Sharing out the kinetic energy in He₂H₃⁶⁺ as a piece of the body-centred cubic lattice

Nuclei 1–5, of charges 1, 1, 2, 2, 1, are fixed at (0,0,1), (1,1,0), (1,3,2), (2,2,1) and (3,3,2), in units of 1.2/√3. An electron in ℝ³, at distances r₁, …, r₅ from them, has H = −½Δ − 1/r₁ − 1/r₂ − 2/r₃ − 2/r₄ − 1/r₅ in atomic units. How well do fragments of fewer than 5 nuclei bound its ground energy E from below?

Bounds are rounded outwards (lower ones down, upper ones up). Gaps, and the percentages of them closed, come from the printed bounds.

The point group is C₁, and no two sites are equivalent. The distances are
site | to 1 | to 2 | to 3 | to 4 | to 5
1 | 0 | 1.2 | 2.30 | 1.96 | 3.02
2 | 1.2 | 0 | 1.96 | 1.2 | 2.4
3 | 2.30 | 1.96 | 0 | 1.2 | 1.39
4 | 1.96 | 1.2 | 1.2 | 0 | 1.2
5 | 3.02 | 2.4 | 1.39 | 1.2 | 0

If H is an average of Hamiltonians with charges on fewer sites, E is at least the average of their ground energies, since H's ground state is a trial state for each of these fragments. Single atoms do best with charge 7 each and the weights 1/7, 1/7, 2/7, 2/7 and 1/7, which gives E ≥ −24.5. For more sites, a search with linear programs picks weights, and charges in steps of 0.5. Beyond pairs it skips some sets of sites, favouring the most spread out. Pairs are certified in spheroidal coordinates, larger fragments by Birman–Schwinger.

With nearest-neighbour pairs:
−½Δ − 4/r₁ − 4/r₂ (sites 1.2 apart) ≥ −11.79, weight 1/4
−½Δ − 4/r₃ − 2.5/r₄ (sites 1.2 apart) ≥ −10.13, weight 1/4
−½Δ − 4/r₃ − 3/r₄ ≥ −10.58, weight 1/4
−½Δ − 2.5/r₄ − 4/r₅ (sites 1.2 apart) ≥ −10.13, weight 1/4
The charges add up: (1/4)(4) = 1 on {1}; (1/4)(4) = 1 on {2}; (1/4)(4) + (1/4)(4) = 2 on {3}; (1/4)(2.5) + (1/4)(3) + (1/4)(2.5) = 2 on {4}; (1/4)(4) = 1 on {5}. So E ≥ −(1/4)(11.79) − (1/4)(10.13) − (1/4)(10.58) − (1/4)(10.13) ≥ −10.66.

With all pairs:
−½Δ − 3.5/r₁ − 3.5/r₄ (sites 1.96 apart) ≥ −7.99, weight 1/7
−½Δ − 3.5/r₁ − 3.5/r₅ (sites 3.02 apart) ≥ −7.29, weight 1/7
−½Δ − 3.5/r₂ − 3.5/r₃ (sites 1.96 apart) ≥ −7.99, weight 1/7
−½Δ − 3.5/r₂ − 3.5/r₅ (sites 2.4 apart) ≥ −7.61, weight 1/7
−½Δ − 3.5/r₃ − 3.5/r₄ (sites 1.2 apart) ≥ −9.55, weight 3/7
The charges add up: (1/7)(3.5) + (1/7)(3.5) = 1 on {1}; (1/7)(3.5) + (1/7)(3.5) = 1 on {2}; (1/7)(3.5) + (3/7)(3.5) = 2 on {3}; (1/7)(3.5) + (3/7)(3.5) = 2 on {4}; (1/7)(3.5) + (1/7)(3.5) = 1 on {5}. So E ≥ −(1/7)(7.99) − (1/7)(7.29) − (1/7)(7.99) − (1/7)(7.61) − (3/7)(9.55) ≥ −8.51.

With triples:
−½Δ − 1.5/r₁ − 2.5/r₃ − 2.5/r₄ (sites 2.30, 1.96, 1.2 apart) ≥ −6.44, weight 2/5
−½Δ − 2/r₁ − 2.5/r₃ − 2.5/r₄ ≥ −6.69, weight 1/5
−½Δ − 2.5/r₂ − 2.5/r₃ − 2.5/r₅ (sites 1.96, 2.4, 1.39 apart) ≥ −6.55, weight 1/5
−½Δ − 2.5/r₂ − 2.5/r₄ − 2.5/r₅ (sites 1.2, 2.4, 1.2 apart) ≥ −7.49, weight 1/5
The charges add up: (2/5)(1.5) + (1/5)(2) = 1 on {1}; (1/5)(2.5) + (1/5)(2.5) = 1 on {2}; (2/5)(2.5) + (1/5)(2.5) + (1/5)(2.5) = 2 on {3}; (2/5)(2.5) + (1/5)(2.5) + (1/5)(2.5) = 2 on {4}; (1/5)(2.5) + (1/5)(2.5) = 1 on {5}. So E ≥ −(2/5)(6.44) − (1/5)(6.69) − (1/5)(6.55) − (1/5)(7.49) ≥ −6.73.

With quadruples:
−½Δ − 0.5/r₁ − 2/r₂ − 2/r₃ − 2/r₄ (sites 1.2, 2.30, 1.96, 1.96, 1.2, 1.2 apart) ≥ −5.92, weight 1/2
−½Δ − 1.5/r₁ − 2/r₃ − 2/r₄ − 2/r₅ (sites 2.30, 1.96, 3.02, 1.2, 1.39, 1.2 apart) ≥ −6.63, weight 1/2
The charges add up: (1/2)(0.5) + (1/2)(1.5) = 1 on {1}; (1/2)(2) = 1 on {2}; (1/2)(2) + (1/2)(2) = 2 on {3}; (1/2)(2) + (1/2)(2) = 2 on {4}; (1/2)(2) = 1 on {5}. So E ≥ −(1/2)(5.92) − (1/2)(6.63) ≥ −6.28.

All 5 nuclei together, with 8 Sturmian shells each, give −6.099 ≤ E ≤ −6.042 in 1.2 s. Gaps are measured from −6.042.
fragments | site sets tried | lower | gap/(−E) | previous gap closed | added time
atoms | 5 | −24.5 | 305% | – | –
nearest-neighbour pairs | 4 | −10.66 | 76% | 75% | 0.3 s
all pairs | 10 | −8.51 | 41% | 47% | 0.2 s
triples | 7 | −6.73 | 11% | 72% | 7.5 s
quadruples | 4 | −6.28 | 3.9% | 65% | 20 s

By weight, the chosen pairs are 1.85 apart, against 1.78 over all 10 pairs. Searching again without one pair takes −8.51 to −9.79 for {3,4}, −8.69 for {1,4}, −8.56 for {2,5}, −8.51 for {1,5} and −8.51 for {2,3}. The pair bound lets each fragment choose its own state, with these uncertified moments:
state | ⟨−½Δ⟩ | ⟨1/r⟩ at 1 | ⟨1/r⟩ at 2 | ⟨1/r⟩ at 3 | ⟨1/r⟩ at 4 | ⟨1/r⟩ at 5
{1,4}, charges 3.5, 3.5 | 5.80 | 1.97 | – | – | 1.97 | –
{1,5}, charges 3.5, 3.5 | 6.10 | 1.91 | – | – | – | 1.91
{2,3}, charges 3.5, 3.5 | 5.80 | – | 1.97 | 1.97 | – | –
{2,5}, charges 3.5, 3.5 | 6.00 | – | 1.94 | – | – | 1.94
{3,4}, charges 3.5, 3.5 | 5.35 | – | – | 2.13 | 2.13 | –
all 5 | 2.2 | 0.501 | 0.743 | 1.29 | 1.78 | 0.852
On average they pay 5.68 of kinetic energy for 14.2 of attraction, where the real state pays 2.2 for 8.2.

The nuclei repel by at least 12.60, so the −10.66 from nearest-neighbour pairs, unlike the atoms' bound, puts this geometry above −2, the energy of He⁺ and 4 distant bare nuclei.